The first gap of a non-separable three-dimensional optical lattice, without searching the zone

An atom in the infinite continuum has H = −(∂x² + ∂y² + 0.75∂z²) + V, of period 2π in each coordinate, with

V = −1.5 C₁ − C₂ − 1.5 C₃ − 0.6 C₄
C₁ = cos x
C₂ = cos y
C₃ = cos z
C₄ = cos x cos y cos z

All quantities are dimensionless, and Eₙ(k) is the nth Bloch level. Bound Δ = min E₂(k) − max E₁(k).

Bounds are rounded outwards (lower ones down, upper ones up). Percentages and bounds on Δ come from the printed numbers.

First compare with separable potentials. For factors in [−1, 1], a product falls short of 1 by at most the sum of their shortfalls, and is at most the mean of their squares. Both bounds are exact at the origin:

−2 + cos x + cos y + cos z ≤ C₄ ≤ 1/2 + (1/6) cos 2x + (1/6) cos 2y + (1/6) cos 2z
V ≥ V₋ = −0.3 − 1.5 cos x − 0.1 cos 2x − cos y − 0.1 cos 2y − 1.5 cos z − 0.1 cos 2z
V ≤ V₊ = 1.2 − 2.1 cos x − 1.6 cos y − 2.1 cos z

Their bands are sums of one-dimensional bands, whose edges are periodic or antiperiodic levels. Leaving out the constants:

axis | V₋: band 1 starts above | V₋: band 2 starts above | V₊: band 1 ends below
x | −0.736 | 0.662 | −1.140
y | −0.398 | 0.619 | −0.768
z | −0.837 | 0.470 | −1.261

So E₁ ≤ 1.2 − 1.14 − 0.768 − 1.261 = −1.969 and, exciting along y, E₂ ≥ −0.3 − 0.736 + 0.619 − 0.837 = −1.254. That proves Δ ≥ 0.715.

Next put walls at x, y, z = ±π. Every Bloch state is allowed by free (Neumann) walls, and every state within hard (Dirichlet) walls obeys any Bloch condition. So at all k, E₂ is at least the second free level N₂, and E₁ at most the first hard level D₁. The box's states separate by parity. Term by term, V ≥ v = −(1.5×1 + 1×1 + 1.5×1 + 0.6×1) = −4.6.

The factor cosⁿ(x/2) vanishes on the walls, and has ⟨−∂x²⟩ = n²/(8n − 4) and ⟨cos hx⟩ = n!²/[(n − h)!(n + h)!]. The product with n = 3, 2 and 3 has kinetic energy 9/20 + 1/3 + 27/80, and ⟨C₁⟩ = 3/4, ⟨C₂⟩ = 2/3, ⟨C₃⟩ = 3/4 and ⟨C₄⟩ = 3/8. So D₁ ≤ −2.020, which with the bound from V₋ gives Δ ≥ 0.766.

N₂ is the least of the second all-even free level and the other parities' lowest ones.

In large bases of sines and cosines, Ritz's method and a Schur complement, with V ≥ −4.6 on the omitted functions, give:

walls | first function | its energy | lowest level | second level
free | 1 | 0 | [−2.102, −2.101] | [−0.106, −0.105]
free | sin(z/2) | 0.9375 | [−0.713, −0.712] | –
free | sin(y/2) | 0.75 | [−0.88794, −0.88793] | –
free | sin(x/2) | 1 | [−0.575, −0.574] | –
free | sin(y/2) sin(z/2) | 1.6875 | [0.324, 0.325] | –
free | sin(x/2) sin(z/2) | 1.9375 | [0.678, 0.679] | –
free | sin(x/2) sin(y/2) | 1.75 | [0.415, 0.416] | –
free | sin(x/2) sin(y/2) sin(z/2) | 2.7625 | [1.656, 1.657] | –
hard | cos(x/2) cos(y/2) cos(z/2) | −1.3875 | [−2.07481, −2.07480] | –

So N₂ ≥ −0.88794, from the sin(y/2) level, D₁ ≤ −2.07480, and Δ ≥ 1.18686. Conversely, E₂ ≤ −0.88793 at k = (0, 1/2, 0) and E₁ ≥ −2.07481 at (1/2, 1/2, 1/2), so Δ ≤ 1.18688. Reflected in the walls, a box's states are Bloch states, and here the walls lose nothing within the precision. Smaller bases, with at least one function for each level, fall short of that upper bound on Δ as follows.

kinetic energy up to | free functions | N₂ ≥ | D₁ ≤ | Δ ≥ | relative shortfall | time
1 | 13 | −3.81 | −1.38 | −2.43 | 305% | 52 ms
2.5 | 36 | −2.60 | −1.65 | −0.95 | 180% | 0.2 s
5 | 88 | −0.944 | −2.041 | 1.097 | 7.6% | 54 ms
10 | 213 | −0.8885 | −2.0740 | 1.1855 | 0.12% | 45 ms
20 | 548 | −0.88794 | −2.07480 | 1.18686 | 0.0017% | 77 ms

Moving one pair of walls to 0 and 2π gives N₂ ≥ −2.094 and D₁ ≤ −0.541 for x; N₂ ≥ −2.085 and D₁ ≤ −0.87 for y; N₂ ≥ −2.099 and D₁ ≤ −0.676 for z. Each of these fails to separate the bands.